Two-electron density-matrix bounds for disulfane (HSSH), (14e, 10o)

The model geometry is C2, with these bond lengths in Å: S1–S2 2.07; S1–H1, S2–H2 1.36. Angle: H1–S1–S2 98°. Dihedral: H1–S1–S2–H2 −91°. H is the Coulomb Hamiltonian of 14 electrons in the 10 natural orbitals of a ¹A CASSCF/cc-pVDZ solution, with 10 inner orbitals (5 a, 5 b) kept full. This finite model is defined by its integrals in double precision, and its lower bounds say nothing about the continuum.

Orbitals (C2 labels; main atomic weights):
1 (a): mixed; S 3p 72%, S 3s 26%
2 (b): mixed; S 3p 96%
3 (a): σ(S1–S2); S 3s 66%, S 3p 30%
4 (b): mainly s; S 3s 80%, S 3p 15%
5 (b): σ(S–H); S 3p 59%, H 1s 39%
6 (a): σ(S–H); S 3p 62%, H 1s 36%
7 (a): σ(S1–S2); S 3p 94%
8 (b): σ*(S1–S2); S 3p 89%
9 (a): σ*(S–H); H 1s 48%, S 3p 39%
10 (b): σ*(S–H); H 1s 49%, S 3p 37%

The determinant Φ with occupations |2222222000⟩ lies at −796.2223 hartree. E is H's lowest singlet eigenvalue, in millihartree (mEh) from there, and −E will be called the correlation energy. How closely does each positivity condition bound E, and what does it forbid?

Energy bounds are rounded outwards (lower ones down, upper ones up). The gaps and percentages that follow come from the printed numbers, and are rounded down where marked ≥.

⟨H⟩ is linear in the one- and two-electron density matrices (the moments), so its minimum under conditions that every state obeys is a lower bound, here certified in interval arithmetic. The minimizing moments are called the optimum. With annihilators a, occupations n = a†a and their total N, ⟨B†B⟩ ≥ 0 for any linear combination B of monomials aa (D), a†a† (Q) or a†a (G). For aaa (T1) or a†aa (T2), the three-electron terms cancel in ⟨B†B + BB†⟩ ≥ 0. The moments are spin-invariant, and obey the sum rules ⟨X(N − 14)⟩ = ⟨XS_z⟩ = 0 for X = 1 or a†a. So the 14 electrons form 28 singlet and 63 triplet pairs, and the 6 holes 6 and 9. The 1,355 distinct moments fill blocks of these sizes.
operators | A | B
D, Q, spin 0 | 30 | 25
D, Q, spin 1 | 20 | 25
G, spin 0 | 50 | 50
G, spin 1 | 50 | 50
T1, spin 1/2 | 165 | 165
T1, spin 3/2 | 60 | 60
T2, spin 1/2 | 500 | 500
T2, spin 3/2 | 225 | 225

H couples Φ by V = 105 mEh to a function with occupations |2222220200⟩ that lies Δ = 882 above it, so those two alone reach about Δ/2 − √(V² + Δ²/4) = −12. Full CI (2,500 ¹A functions) gives a state Ψ with the leading weights |2222222000⟩ 0.953, |2222220200⟩ 0.012, |2222112011⟩ 0.010, |2222202020⟩ 0.0029, |2222022002⟩ 0.0027, |2222022020⟩ 0.0027 and occupations 1.998, 1.998, 1.997, 1.995, 1.975, 1.975, 1.967, 0.039, 0.029, 0.028. Ψ proves E ≤ −58.0482 and is numerically exact, so a lower bound's gap to that is its own slack. Among cheaper upper bounds, CISD (132 functions) gives −56.10, CISDT (596 functions) gives −56.46 and CISDTQ (1,514 functions) gives −58.0289.

In the ladder, Pauli caps each spin orbital at one electron. An eigenvalue is the least value of a condition's mean square over B with coefficients of norm 1, and the last column has those below −10⁻⁵ of the next two conditions, at each optimum.
conditions | E ≥ | gap | gap over −E | seconds | eigenvalues
D | −15187 | 15128.9518 | 26063% | 0.9 | Q −5.8, G −41
D+Pauli | −9794 | 9735.9518 | 16772% | 0.9 | Q −1.0, G −11
DQ | −261 | 202.9518 | 350% | 0.9 | G −1.1, T1 −0.26
DG | −91.3 | 33.2518 | 57% | 1.3 | Q −0.082, T1 −0.062
DQG | −63.80 | 5.7518 | 9.9% | 1.4 | T1 −0.0022, T2 −0.0061
DQG+T1 | −62.69 | 4.6418 | 8.0% | 3.2 | T2 −0.0040
DQG+T2 | −58.1691 | 0.1209 | 0.21% | 35 | T1 −0.00003
DQG+T1+T2 | −58.1646 | 0.1164 | 0.20% | 35 | –

D alone lets orbital 4 [mainly s] hold 5.79 electrons, and Pauli closes 36% of the D gap.

The D+Pauli optimum violates Q, for example on orbitals 5, 6 [σ(S–H)]. For B = a†₅↑a†₆↓, B†B = (1−n₅↑)(1−n₆↓) = 1 − n₅↑ − n₆↓ + n₅↑n₆↓ has the mean 0.006 in Ψ, but −0.894 in that optimum. In all, Q closes 98% of the D+Pauli gap. Imposing this inequality alone gives E ≥ −9747, or 0.5% of the gain from Q. All of Q on these 2 orbitals gives E ≥ −9512, or 3.0% of that gain.

The DQ optimum violates G, for example on orbitals 1, 2 [mixed]. Take B₁ = a†₂↓a₁↓ and B₂ = a†₁↑a₂↑.
rounded mean of | Ψ | DQ
B₁†B₁ = n₁↓(1−n₂↓) = n₁↓ − n₁↓n₂↓ | 0.001 | 0.041
B₂†B₂ = (1−n₁↑)n₂↑ = n₂↑ − n₁↑n₂↑ | 0.001 | −0.021
B₁†B₂ = a†₁↓a₂↓a†₁↑a₂↑ = a†₁↑a†₁↓a₂↓a₂↑ | 0.000 | −0.210
The last column's −0.021 for B₂ is already impossible, and the cross term makes it worse. For B = B₁ + B₂, ⟨B†B⟩ = 0.041 − 0.021 − 2×0.210 = −0.400, against 0.002 in Ψ. In all, G closes 97% of the DQ gap. Imposing this 2×2 block alone gives E ≥ −255.3, or 2.9% of the gain from G. All of G on these 2 orbitals gives E ≥ −254.1, or 3.5% of that gain.

The DG optimum violates Q, for example on orbitals 1, 2 [mixed]. For B = a†₁↑a†₂↑, B†B = (1−n₁↑)(1−n₂↑) = 1 − n₁↑ − n₂↑ + n₁↑n₂↑ has the rounded mean 0.000 in Ψ, but −0.009 in that optimum. In all, Q closes 83% of the DG gap. Imposing this inequality alone gives E ≥ −90.4, or 3.3% of the gain from Q. All of Q on these 2 orbitals gives E ≥ −90.3, or 3.6% of that gain.

The DQG optimum violates T1, for example on orbitals 5, 6 [σ(S–H)], 7 [σ(S1–S2)], 8 [σ*(S1–S2)] and 9, 10 [σ*(S–H)]. Take B₁ = a₈↑a₆↑a₅↑, B₂ = a₉↑a₇↑a₆↑, B₃ = a₁₀↑a₇↑a₅↑ and B₄ = a₁₀↑a₆↑a₅↑ (braces are anticommutators).
rounded mean of | Ψ | DQG
{B₁†, B₁} = n₅↑n₆↑n₈↑ + (1−n₅↑)(1−n₆↑)(1−n₈↑) = 1 − n₅↑ − n₆↑ − n₈↑ + n₅↑n₆↑ + n₅↑n₈↑ + n₆↑n₈↑ | 0.01742 | 0.01734
{B₂†, B₂} = n₆↑n₇↑n₉↑ + (1−n₆↑)(1−n₇↑)(1−n₉↑) | 0.00722 | 0.00597
{B₃†, B₃} = n₅↑n₇↑n₁₀↑ + (1−n₅↑)(1−n₇↑)(1−n₁₀↑) | 0.00670 | 0.00537
{B₄†, B₄} = n₅↑n₆↑n₁₀↑ + (1−n₅↑)(1−n₆↑)(1−n₁₀↑) | 0.00253 | 0.00092
{B₁†, B₂} = −[n₆↑ + (1−n₆↑)]a†₅↑a†₈↑a₉↑a₇↑ = −a†₅↑a†₈↑a₉↑a₇↑ | −0.00250 | −0.00390
{B₁†, B₃} = [n₅↑ + (1−n₅↑)]a†₆↑a†₈↑a₁₀↑a₇↑ = a†₆↑a†₈↑a₁₀↑a₇↑ | 0.00290 | 0.00439
{B₁†, B₄} = [n₅↑n₆↑ − (1−n₅↑)(1−n₆↑)]a†₈↑a₁₀↑ = −(1 − n₅↑ − n₆↑)a†₈↑a₁₀↑ | −0.00267 | −0.00347
{B₂†, B₃} = [n₇↑ + (1−n₇↑)]a†₆↑a†₉↑a₁₀↑a₅↑ = a†₆↑a†₉↑a₁₀↑a₅↑ | −0.00555 | −0.00402
{B₂†, B₄} = −[n₆↑ + (1−n₆↑)]a†₇↑a†₉↑a₁₀↑a₅↑ = −a†₇↑a†₉↑a₁₀↑a₅↑ | −0.00068 | −0.00027
{B₃†, B₄} = [n₅↑n₁₀↑ − (1−n₅↑)(1−n₁₀↑)]a†₇↑a₆↑ = −(1 − n₅↑ − n₁₀↑)a†₇↑a₆↑ | 0.00046 | −0.00107
For B = B₁ + 2B₂ + B₃ + 5B₄, the last column gives ⟨B†B + BB†⟩ = 0.01734 + 4×0.00597 + 0.00537 + 25×0.00092 − 4×0.00390 + 2×0.00439 − 10×0.00347 − 4×0.00402 − 20×0.00027 − 10×0.00107 = −0.00411, against 0.05415 in Ψ. In all, T1 closes 19% of the DQG gap. Imposing this 4×4 block alone gains next to nothing. All of T1 on these 6 orbitals gives E ≥ −63.75, or 4.5% of the gain from T1.

The DQG optimum violates T2, for example on orbitals 8 [σ*(S1–S2)] and 9, 10 [σ*(S–H)]. Take B₁ = a†₉↓a₁₀↑a₈↑ and B₂ = a†₁₀↓a₉↑a₈↑.
rounded mean of | Ψ | DQG
{B₁†, B₁} = n₈↑(1−n₉↓)n₁₀↑ + (1−n₈↑)n₉↓(1−n₁₀↑) = n₉↓ − n₈↑n₉↓ + n₈↑n₁₀↑ − n₉↓n₁₀↑ | 0.0072 | 0.0045
{B₂†, B₂} = n₈↑n₉↑(1−n₁₀↓) + (1−n₈↑)(1−n₉↑)n₁₀↓ | 0.0067 | 0.0034
{B₁†, B₂} = −[n₈↑ + (1−n₈↑)]a†₁₀↑a†₁₀↓a₉↓a₉↑ = −a†₁₀↑a†₁₀↓a₉↓a₉↑ | −0.0061 | −0.0050
In the last column the cross term's size exceeds the Cauchy–Schwarz limit √(0.0045×0.0034) = 0.0039. For B = B₁ + B₂, ⟨B†B + BB†⟩ = 0.0045 + 0.0034 − 2×0.0050 = −0.0021, against 0.0017 in Ψ. In all, T2 closes 98% of the DQG gap. Imposing this 2×2 block alone gives E ≥ −63.77, or 0.5% of the gain from T2. All of T2 on these 3 orbitals gives E ≥ −63.77, or 0.5% of that gain.

T2 closes 97% of the DQG+T1 gap. Its eigenvalue −0.0040 at that optimum belongs to B = 0.33 a†₉↑a₁₀↑a₆↑ + 0.31 a†₉↓a₁₀↓a₆↑ + 0.27 a†₁₀↓a₉↓a₆↑ + 0.24 a†₁₀↑a₉↑a₆↑ − 0.21 n₅↓a₅↑ + …

The optima's moments, here and above, are uncertified. In this selection, n with no arrow counts both spins, and S is an orbital's spin.
rounded mean of | Ψ | DQG+T1+T2 | DQG+T1 | DQG | DQ
n₁ | 1.998 | 1.998 | 1.996 | 1.996 | 1.713
n₂ | 1.998 | 1.998 | 1.995 | 1.996 | 1.590
n₃ | 1.997 | 1.997 | 1.995 | 1.995 | 1.844
n₄ | 1.995 | 1.995 | 1.994 | 1.994 | 1.957
n₅ | 1.975 | 1.975 | 1.974 | 1.973 | 1.719
n₆ | 1.975 | 1.974 | 1.974 | 1.973 | 1.727
n₇ | 1.967 | 1.967 | 1.966 | 1.965 | 1.777
n₈ | 0.039 | 0.039 | 0.045 | 0.047 | 0.801
n₉ | 0.029 | 0.029 | 0.031 | 0.032 | 0.444
n₁₀ | 0.028 | 0.028 | 0.030 | 0.030 | 0.429
a†₈↑a†₈↓a₇↓a₇↑ | −0.111 | −0.111 | −0.113 | −0.114 | −0.106
a†₉↑a†₉↓a₆↓a₆↑ | −0.055 | −0.055 | −0.057 | −0.056 | −0.096
a†₁₀↑a†₁₀↓a₅↓a₅↑ | −0.053 | −0.053 | −0.055 | −0.055 | −0.056
S₉·S₁₀ | −0.009 | −0.009 | −0.006 | −0.005 | 0.238
S₅·S₆ | −0.009 | −0.009 | −0.007 | −0.008 | 0.065

So −58.1646 ≤ E ≤ −58.0482. CISD provably holds at least 56.10/63.80 ≥ 87.9% of the correlation energy by DQG, and 56.10/58.1646 ≥ 96.4% by DQG+T1+T2.